Band bottom of a tetragonal array of quantum dots with space group P4₂/mnm

A particle in the infinite continuum has H = −∇²/(4π²) + V. The cell is spanned by perpendicular vectors of lengths 1, 1 and 1.5. With centres in fractional coordinates, V = −3 in balls of radius 0.19 centred at (0.15, 0.85, 0.15), (0.15, 0.85, 0.85), (0.35, 0.35, 0.35), (0.35, 0.35, 0.65), (0.65, 0.65, 0.35), (0.65, 0.65, 0.65), (0.85, 0.15, 0.15) and (0.85, 0.15, 0.85); and V = 0 elsewhere. Bound its least energy E₀.

Bounds are rounded outwards (lower ones down, upper ones up), and each term in a sum's upper bound is rounded up. Percentage widths come from the printed numbers.

The balls fill f = 8×(4π/3)×0.19³/1.5 ≈ 0.15323 of the cell. So ⟨V⟩ ≈ −0.45969, its variance is σ² ≈ 1.1678, and −3 ≤ E₀ ≤ −0.459. Wave vectors are listed in the reciprocal basis, so exp(2πi G·r) is periodic for integers G = (h, j, l), and |G|² = h² + j² + (4/9)l². The ground state is periodic, and every wave but the constant has kinetic energy t = |G|² ≥ 4/9. Temple's bound fails, since 4/9 − 3 doesn't exceed ⟨V⟩. Capping all those t at 4/9 lowers H to 4/9 + V minus 4/9 times the projector on the constant. So E is a lower bound if 4/9 + V − E is positive, with harmonic mean at least 4/9. At E = −2.634 that mean is 1/(0.15323/(4/9 − 0.366) + 0.84677/(4/9 + 2.634)) ≈ 0.4487.

The Fourier coefficients are V(G) = V f F S, where F = 3(sin x − x cos x)/x³ at x = 2π|G| × radius, and S is the mean of exp(−2πi G·r) over the centres. Let w sum |V(G)|² over a set of equivalent G, so that by Parseval the w total σ². Among the first shells, it vanishes for (0, 0, 1), (1, 0, 0) and (1, 0, 2). Off the constant, H ≥ t − 3, so by the Schur complement any E below −23/9 with Σ w/(t − 3 − E) ≤ ⟨V⟩ − E is a lower bound. Try E = −2.556, with F and w calculated from unrounded values:

G | count | t | x | F | S | w | w/(t − 0.444) ≤
(1, 0, 1) | 8 | 13/9 | 1.43 | 0.809 | 0.345 | 0.1320 | 0.1320
(0, 0, 2) | 2 | 16/9 | 1.59 | 0.769 | −0.309 | 0.0238 | 0.0179
(1, 1, 0) | 4 | 2 | 1.69 | 0.742 | 0.345 | 0.0556 | 0.0358
(1, 1, 1) | 8 | 22/9 | 1.87 | 0.692 | 0.385 | 0.1199 | 0.0600
(1, 1, 2) | 8 | 34/9 | 2.32 | 0.555 | −0.107 | 0.00594 | 0.0018

The remaining 0.8306, or 71% of σ², has t ≥ 4 and adds at most 0.2336. The total, 0.4811, is under ⟨V⟩ − E ≥ 2.0963, so E₀ ≥ −2.556, which beats −2.634.

In real space, cut out a ball of radius 0.212 around each dot, with a free (Neumann) wall, which can only lower the energy. These don't overlap, and H ≥ 0 between them. At E = −2.217 the radial solution sin(qr)/r has q ≈ 5.560, no node, and u′/u ≈ −2.121 at r = 0.19. The outer solution, with decay rate 9.355 and no slope at the wall, has the lower value −2.124 there. Joined, they make a positive u with Hu ≥ Eu, so E₀ ≥ −2.217, which is better than −2.556.

Now keep all waves below t = Λ, and write [g] for a function's matrix in them. Schur's bound subtracts ([V²] − [V]²)/(Λ − 3 − E) from [V]. Capping the kinetic energy at Λ replaces [V] by [1/(Λ + V − E)]⁻¹ − Λ + E, since a positive g is at least [1/g]⁻¹. Either way, E is a lower bound if t plus that matrix has no eigenvalue below E.

waves | Λ | Ritz (upper) | Schur | capped | width/(⟨V⟩ − E₀) | time
1 | 4/9 | −0.45 | −3.02 | −2.64 | 519% | 5 ms
17 | 2 | −0.55 | −2.06 | −1.63 | 256% | 7 ms
45 | 4 | −0.66 | −1.38 | −1.15 | 116% | 9 ms
145 | 76/9 | −0.84 | −0.99 | −0.96 | 28% | 38 ms
375 | 16 | −0.876 | −0.915 | −0.912 | 8.5% | 0.2 s
1009 | 265/9 | −0.882 | −0.897 | −0.896 | 3.3% | 2.5 s

So −0.896 ≤ E₀ ≤ −0.882. The table's percentages take ⟨V⟩ − E₀ as 0.42231. From 145 waves on, the width falls about as Λ^−1.7. The Ritz state has kinetic energy 0.52, and 47% of its weight in the balls, which fill 15%.

Second-order perturbation theory has Σw/t ≈ 0.0914 + 0.0134 + 0.0278 + 0.0491 + 0.0016, plus at most 0.2077. Its energy, in [−0.851, −0.642], is provably too high.

At other strengths:

V scaled by | ⟨V⟩ | capped, one wave | E₀ from 375 waves
−1 | 0.460 | 0.060 | [0.2692, 0.2786]
0.25 | −0.115 | −0.426 | [−0.1360, −0.1345]
1 | −0.460 | −2.634 | [−0.912, −0.876]
4 | −1.839 | −11.626 | [−8.02, −7.66]